One electron on the bare nuclei of C₃H₅NO₄ (SMILES CC(C(=O)O)[N+](=O)[O-])

The 13 nuclei of C₃H₅NO₄ are fixed by this idealized Z-matrix, in bohr and degrees:
C1
C2 C1 2.9
C3 C2 2.85 C1 115
O4 C3 2.3 C2 128 C1 −150
O5 C3 2.55 C2 113 C1 35
N6 C2 2.85 C1 109 C3 −120
O7 N6 2.35 C2 118 C1 55
O8 N6 2.35 C2 117 C1 −120
H9 C1 2.05 C2 112 C3 50
H10 C1 2.05 C2 111 C3 −70
H11 C1 2.05 C2 111 C3 170
H12 C2 2.05 C1 110 H9 175
H13 O5 1.85 C3 104 C2 180
One nonrelativistic electron in ℝ³ has H = −½Δ − Σ Zᵢ/rᵢ in atomic units. We enclose the deepest levels of this ion, C₃H₅NO₄⁶¹⁺.

Bounds are rounded outwards (lower ones down, upper ones up). Percentages come from the printed numbers.

Near a nucleus Z, the other 12 attract by Φ + U₁ + U₂ + …, where the multipole Uₗ has the angular mean square (Mₗrˡ)²/(2l+1), so M₁ is the field. Its 1s level should be near e = −Z²/2 − Φ. Distances are shown rounded, but all sums use them unrounded.
O4: Φ = 6/6.97 + 6/4.64 + 6/2.3 + 8/4.18 + 7/5.29 + 8/6.01 + 8/6.62 + 1/7.19 + 1/7.80 + 1/8.56 + 1/5.58 + 1/4.11 ≈ 11.347, so e ≈ −43.347. The fields, 1.1 from C3, 0.46 from O5, 0.28 from C2, 0.25 from N6 and 8 more, combine to M₁ = 2.31; M₂ = 0.603 and M₃ = 0.220.
O5: Φ = 6/5.29 + 6/4.51 + 6/2.55 + 8/4.18 + 7/6.82 + 8/7.57 + 8/8.60 + 2×1/5.47 + 1/5.08 + 1/7.31 + 1/1.85 ≈ 10.987, so e ≈ −42.987. The fields, 0.92 from C3, 0.46 from O4, 0.30 from C2, 0.29 from H13 and 8 more, combine to M₁ = 1.99; M₂ = 0.482 and M₃ = 0.193.
N6: Φ = 6/4.68 + 6/2.85 + 6/4.58 + 8/5.29 + 8/6.82 + 2×8/2.35 + 1/5.34 + 1/6.47 + 1/5.01 + 1/3.93 + 1/8.01 ≈ 15.111, so e ≈ −39.611. The fields, 1.4 from O7, 1.4 from O8, 0.74 from C2, 0.29 from C3 and 8 more, combine to M₁ = 0.409; M₂ = 0.798 and M₃ = 0.504.
O7: Φ = 6/5.41 + 6/4.46 + 6/5.54 + 8/6.01 + 8/7.57 + 7/2.35 + 8/4.16 + 1/5.17 + 1/7.39 + 1/5.73 + 1/6.05 + 1/8.57 ≈ 11.608, so e ≈ −43.608. The fields, 1.3 from N6, 0.46 from O8, 0.30 from C2, 0.22 from O4 and 8 more, combine to M₁ = 2.44; M₂ = 0.642 and M₃ = 0.234.
O8: Φ = 6/6.42 + 6/4.44 + 6/6.26 + 8/6.62 + 8/8.60 + 7/2.35 + 8/4.16 + 1/7.45 + 1/8.03 + 1/6.28 + 1/4.46 + 1/9.75 ≈ 11.027, so e ≈ −43.027. The fields, 1.3 from N6, 0.46 from O7, 0.30 from C2, 0.18 from O4 and 8 more, combine to M₁ = 2.48; M₂ = 0.689 and M₃ = 0.243.

Cutting space into disjoint balls and their exterior, with Neumann conditions, lowers every level. For a nucleus alone in a ball of radius d, the slopes of hydrogen's regular s and p solutions at Zd give floors, in units of Z²: O (d = 0.7) has its first two levels above −0.503×64 and −0.181×64; N (d = 0.8) has its first two levels above −0.503×49 and −0.181×49; C (d = 0.7) has no level under −0.522×36; H (d = 0.5) has no level under −3.056. In C3's ball the others attract by at most Σ Z/(distance − 0.7) ≈ 6/4.15 + 6/2.15 + 8/1.6 + 8/1.85 + 7/3.88 + 8/4.84 + 8/5.56 + 1/4.56 + 1/4.81 + 1/5.89 + 1/3.34 + 1/2.79, which rounds up to 19.8. The exterior's potential is harmonic, so it is lowest on some ball's surface. For each ball, here are that attraction, the floors under its first two levels, and the floor under the potential on its surface.
ball | others | first | second | surface
C1 | 14.8 | −33.6 | – | −23.4
C2 | 19.0 | −37.8 | – | −27.6
C3 | 19.8 | −38.6 | – | −28.4
O4 | 13.9 | −46.1 | −25.5 | −25.4
O5, O8 | 13.5 | −45.7 | −25.1 | −25.0
N6 | 20.6 | −45.3 | −29.5 | −29.4
O7 | 14.3 | −46.5 | −25.9 | −25.8
H12 (the worst H) | 16.8 | −19.9 | – | −18.8
So at most 5 levels lie under ρ = −38.6, set by C3's first level, and the ground energy is at least −46.5, against −1922 for the united atom. The balls tried give no ρ a full hartree above the 1s levels of C, so those aren't enclosed.

With that count, Temple's lower bound lies about σ²/(−38.6 − e) under the energy of a trial function with variance σ². A plain 1s has σ² ≈ M₁²/Z² + 9M₂²/2Z⁴ + 45M₃²/Z⁶. The factor 1 + Σ Uₗ(1/(lZ²) + r/((l+1)Z)), over l ≤ L, cancels those multipoles and gains about 9M₁²/4Z⁴ + 15M₂²/2Z⁶ + 525M₃²/8Z⁸.
O4: σ² ≈ 2.31²/64 + 0.603²/910 + 0.220²/5825 ≈ 0.084, and with every remainder bounded it is at most 0.084, costing 0.084/4.75 = 0.018. Polarizing gains 0.0029 + 1.0×10⁻⁵ + 1.9×10⁻⁷, and leaves σ² ≤ 0.00068, 8.1×10⁻⁵, 6.7×10⁻⁵ for L = 1, 2, 3.
O5: σ² ≈ 1.99²/64 + 0.482²/910 + 0.193²/5825 ≈ 0.062, and with every remainder bounded it is at most 0.063, costing 0.063/4.39 = 0.014. Polarizing gains 0.0022 + 6.6×10⁻⁶ + 1.5×10⁻⁷, and leaves σ² ≤ 0.00042, 4.7×10⁻⁵, 3.8×10⁻⁵ for L = 1, 2, 3.
N6: σ² ≈ 0.409²/49 + 0.798²/534 + 0.504²/2614 ≈ 0.0047, and with every remainder bounded it is at most 0.0048, costing 0.0048/1.01 = 0.0048. Polarizing gains 0.00016 + 4.1×10⁻⁵ + 2.9×10⁻⁶, and leaves σ² ≤ 0.0014, 0.00011, 5.8×10⁻⁶ for L = 1, 2, 3.
O7: σ² ≈ 2.44²/64 + 0.642²/910 + 0.234²/5825 ≈ 0.093, and with every remainder bounded it is at most 0.094, costing 0.094/5.01 = 0.019. Polarizing gains 0.0033 + 1.2×10⁻⁵ + 2.1×10⁻⁷, and leaves σ² ≤ 0.00079, 9.9×10⁻⁵, 8.4×10⁻⁵ for L = 1, 2, 3.
O8: σ² ≈ 2.48²/64 + 0.689²/910 + 0.243²/5825 ≈ 0.097, and with every remainder bounded it is at most 0.097, costing 0.097/4.43 = 0.022. Polarizing gains 0.0034 + 1.4×10⁻⁵ + 2.3×10⁻⁷, and leaves σ² ≤ 0.00090, 0.00011, 9.0×10⁻⁵ for L = 1, 2, 3.

Lehmann's method treats the 5 functions together: if (H−λ)(H−ρ) is negative on the span of m of them, m levels lie between λ and ρ. Terms between sites are bounded by Cauchy–Schwarz. This and Ritz's upper bounds take 0.7 s of interval arithmetic. The table has each level's enclosure without polarization, its widths before rounding as L grows, and the best enclosure.
level | near | L=0 | widths at L=1, 2, 3 | best | width/Φ
1 | O7 | [−43.627, −43.607] | 0.0002, 2×10⁻⁵, 1×10⁻⁵ | [−43.61119, −43.61116] | 0.0003%
2 | O4 | [−43.365, −43.347] | 0.0001, 2×10⁻⁵, 1×10⁻⁵ | [−43.35033, −43.35031] | 0.0002%
3 | O8 | [−43.049, −43.026] | 0.0002, 2×10⁻⁵, 2×10⁻⁵ | [−43.03022, −43.03020] | 0.0002%
4 | O5 | [−43.001, −42.986] | 9×10⁻⁵, 1×10⁻⁵, 8×10⁻⁶ | [−42.988869, −42.988860] | 8×10⁻⁵%
5 | N6 | [−39.6157, −39.6109] | 0.001, 0.0001, 6×10⁻⁶ | [−39.611119, −39.611112] | 5×10⁻⁵%

The O levels spread over at least 0.622, from O7 up to O5. To more digits O8's e is in [−43.0268025, −43.0268024], so level 3 lies between 0.00339 and 0.00342 below it. The balls' −46.5 was 6.6% too low.